Exactly solvable pieces for the spin-5/2 Heisenberg model on the J₁–J₂ face-centred cubic lattice, J = (1, 1)

Spins 5/2 sit on the infinite J₁–J₂ face-centred cubic lattice. Its 3D cell has one site (A), and A(1,0,0) is A shifted by (1,0,0) cells. Each cell's nine bonds form two symmetry classes:
class 1, J₁ = 1: A–A(1,0,0), A–A(0,1,0), A–A(0,0,1), A–A(1,−1,0), A–A(1,0,1), A–A(0,1,1) (first neighbours, making a connected net)
class 2, J₂ = 1: A–A(1,1,1), A–A(1,−1,1), A–A(1,−1,−1) (second neighbours, making separate nets)
H = Σ J Sᵢ·Sⱼ counts each bond once, with ħ = 1. Bound the ground-state energy per site, e.

Decimal bounds are rounded outwards (lower ones down, upper ones up). Gaps and percentages come from the printed numbers.

Let cₖ be the mean of ⟨S·S⟩ over class k. The classes have 6 and 3 bonds per site, so e = 6c₁ + 3c₂. An operator inequality on a small piece, averaged over its symmetry copies, constrains c₁ and c₂ in any state. Minimizing e under such constraints gives a lower bound. A piece's sites are numbered as listed, and a sum of spins shares its letter with its quantum number.

Single bonds allow −35/4 ≤ c₁, c₂ ≤ 25/4, so e ≥ −315/4, with the optimum c = (−35/4, −35/4).

Stars.
(a) On the 18-arm star {A, A(1,0,0), A(−1,0,0), A(0,1,0), A(0,−1,0), A(0,0,1), A(0,0,−1), A(1,−1,0), A(−1,1,0), A(1,0,1), A(−1,0,−1), A(0,1,1), A(0,−1,−1), A(1,1,1), A(1,−1,1), A(1,−1,−1), A(−1,1,1), A(−1,1,−1), A(−1,−1,−1)}, K = S₂+…+S₁₉ and T = S₁+K give S₁·K = (1/2)T(T+1) − (1/2)K(K+1) − 35/8, with minimum −115 at (K, T) = (45, 85/2) (next −225/2 at (44, 83/2), then −110 at (43, 81/2)). Its twelve class-1 and six class-2 bonds give 12c₁ + 6c₂ ≥ −115, which the last optimum's −315/2 violates.
By (a), e = (1/2)(12c₁ + 6c₂) ≥ −115/2, now at c = (−155/24, −25/4).

Simplices.
(b) On the 6-site simplex {A, A(1,0,0), A(0,0,−1), A(1,−1,0), A(0,−1,−1), A(1,−1,−1)}, T = S₁+…+S₆ gives (the sum of all pairs' products among S₁, S₂, S₃, S₄, S₅, S₆) = (1/2)T(T+1) − 105/4, with minimum −105/4 at T = 0 (next −101/4 at 1, then −93/4 at 2). Its twelve class-1 and three class-2 bonds give 12c₁ + 3c₂ ≥ −105/4, which the last optimum's −385/4 violates.
The new optimum also rests on a piece of an earlier kind.
(c) On the six-arm star {A, A(1,1,1), A(1,−1,1), A(1,−1,−1), A(−1,1,1), A(−1,1,−1), A(−1,−1,−1)}, K = S₂+…+S₇ and T = S₁+K give S₁·K = (1/2)T(T+1) − (1/2)K(K+1) − 35/8, with minimum −40 at (K, T) = (15, 25/2) (next −75/2 at (14, 23/2), then −35 at (13, 21/2)). Its six bonds of class 2 give 6c₂ ≥ −40, which the last optimum's −75/2 satisfies.
By (c) and (b), e = (1/4)(6c₂) + (1/2)(12c₁ + 3c₂) ≥ −10 − 105/8 = −185/8, now at c = (−25/48, −20/3).

Complete multipartite pieces.
(d) On the square pyramid {A(1,0,0), A, A(2,0,0), A(1,1,1), A(1,−1,−1)}, K = S₂+S₃, L = S₄+S₅ and T = S₁+K+L give S₁·K + S₁·L + K·L = (1/2)T(T+1) − (1/2)L(L+1) − (1/2)K(K+1) − 35/8, with minimum −34 at (K, L, T) = (5, 5, 1/2) (next −65/2 at (5, 5, 3/2)). Its bonds 1–2, 1–3, 1–4, 1–5 (class 1) and 2–4, 2–5, 3–4, 3–5 (class 2) give 4c₁ + 4c₂ ≥ −34, which the last optimum's −115/4 satisfies.
They gain nothing, as c = (−25/48, −20/3) still satisfies all 13 inequalities kept for these pieces. The others aren't listed here.

Pieces with weighted inner bonds gain nothing, as c = (−25/48, −20/3) still satisfies all 692 inequalities kept for these pieces, which aren't listed here.

Trial states give upper bounds.
Put A up, reversing with each step along the third axis. Then 3 of 6 and 3 of 3 bonds are antiparallel, so c = (0, −25/4) and e ≤ −75/4 = −18.75.
On each antiparallel bond, with i up and j down, now apply exp(−2iθ SˣᵢSʸⱼ), and write s = sin θ, u = cos θ. These gates commute, and a partner of spin S shortens a site's mean spin by u^(2S). Summing 2S over a site's partners gives m = 60. With g = uᵐ⁻¹, a gated bond's ⟨S·S⟩ is multiplied by gᵢgⱼ + s(gᵢ + gⱼ), and any other's by u^(2S) for each partner that its ends don't share:
  c₁ = (25/8)u⁶⁰ − (25/8)u¹¹⁸ − (25/4)su⁵⁹
  c₂ = −(25/4)u¹¹⁸ − (25/2)su⁵⁹
At s = 0.02, c ≈ (−0.087916, −6.351265) and e ≤ −19.5812.

Each row keeps the pieces above it, except in the last column. Gaps run from the exact fractions above to the −19.5812 of the gated state, relative to its magnitude.
pieces added | inequalities kept for these pieces (the strongest for each left side) | e ≥ | gap | e ≥ from these and single bonds
single bonds | 4 | −78.7500 | 302% | −78.7500
stars | 4 | −57.5000 | 194% | −57.5000
simplices | 4 | −23.1250 | 18% | −26.2500
complete multipartite pieces | 13 | −23.1250 | 18% | −31.9500
pieces with weighted inner bonds | 692 | −23.1250 | 18% | −25.5682
The last column also rests on:
  7c₁ + 2c₂ ≥ −111/4, from equal weights on the triangular bipyramid {A(0,1,0), A(1,0,1), A(0,1,1), A, A(1,0,0)}
  31c₁ + 16c₂ ≥ −545/4, from weights 5 (1–2, 3–4, 5–6) and 4 (1–3, 1–4, 1–5, 1–6, 2–3, 2–4, 2–5, 2–6) on the 6-site piece {A, A(1,0,0), A(0,1,1), A(1,1,1), A(0,−1,−1), A(1,−1,−1)}
  64c₁ + 16c₂ ≥ −140, from weights 6 (3–4, 3–5, 3–6, 4–5, 4–6, 5–6), 5 (1–3, 1–4, 1–5, 1–6, 2–3, 2–4, 2–5, 2–6) and 4 (1–2) on the 6-site simplex {A, A(1,0,0), A(0,1,0), A(1,0,1), A(0,1,1), A(1,1,1)}
  for simplices, e = (3/2)c₂ + (1/2)(12c₁ + 3c₂) ≥ −105/8 − 105/8 = −105/4
  for complete multipartite pieces, e = (9/20)(4c₁ + 4c₂) + (3/5)(7c₁ + 2c₂) ≥ −153/10 − 333/20 = −639/20
  for pieces with weighted inner bonds, e = (2/11)(31c₁ + 16c₂) + (1/176)(64c₁ + 16c₂) ≥ −545/22 − 35/44 = −1125/44
Of the inequalities kept in all rows together, 706 aren't printed above, as no bound in the table needs them.

So −23.1250 ≤ e ≤ −19.5812. The gated state leaves slack 1.8924 in (c) and 6.1412 in (b). Multiplied by 1/4 and 1/2, that is 13% and 87% of the gap of 3.5438. With e ≤ −19.5812, single bonds and the lettered inequalities force −1.112 ≤ c₁ ≤ 0.070; −6.667 ≤ c₂ ≤ −4.304.

Varying J₂ alone also uses:
  47c₁ ≥ −545/4, from weights 5 (1–2, 3–4, 5–6) and 4 (1–3, 1–4, 1–5, 1–6, 2–3, 2–4, 2–5, 2–6) on the 6-site piece {A, A(1,0,0), A(0,1,0), A(0,0,−1), A(1,−1,0), A(1,0,1)}
  87c₁ + 15c₂ ≥ −203, from weights 7 (1–2, 1–3, 2–3, 5–6, 5–7, 6–7) and 5 (1–4, 1–5, 1–6, 1–7, 2–4, 2–5, 2–6, 2–7, 3–4, 3–5, 3–6, 3–7) on the 7-site piece {A, A(1,0,0), A(0,1,0), A(0,0,−1), A(1,0,1), A(0,1,1), A(1,1,1)}
  123c₁ + 21c₂ ≥ −575/2, from weights 10 (1–2, 1–3, 2–3, 5–6, 5–7, 6–7) and 7 (1–4, 1–5, 1–6, 1–7, 2–4, 2–5, 2–6, 2–7, 3–4, 3–5, 3–6, 3–7) on the 7-site piece {A, A(1,0,0), A(0,1,0), A(0,0,−1), A(1,0,1), A(0,1,1), A(1,1,1)}
The bound is then a broken line:
J₂ | optimal c | e ≥
0 to 14/41 | (−545/188, 1855/564) | −1635/94 + (1855/188)J₂
14/41 to 10/29 | (−11/4, 29/12) | −33/2 + (29/4)J₂
10/29 to 1/2 | (−287/108, 203/108) | −287/18 + (203/36)J₂
1/2 to 2 | (−25/48, −20/3) | −25/8 − 20J₂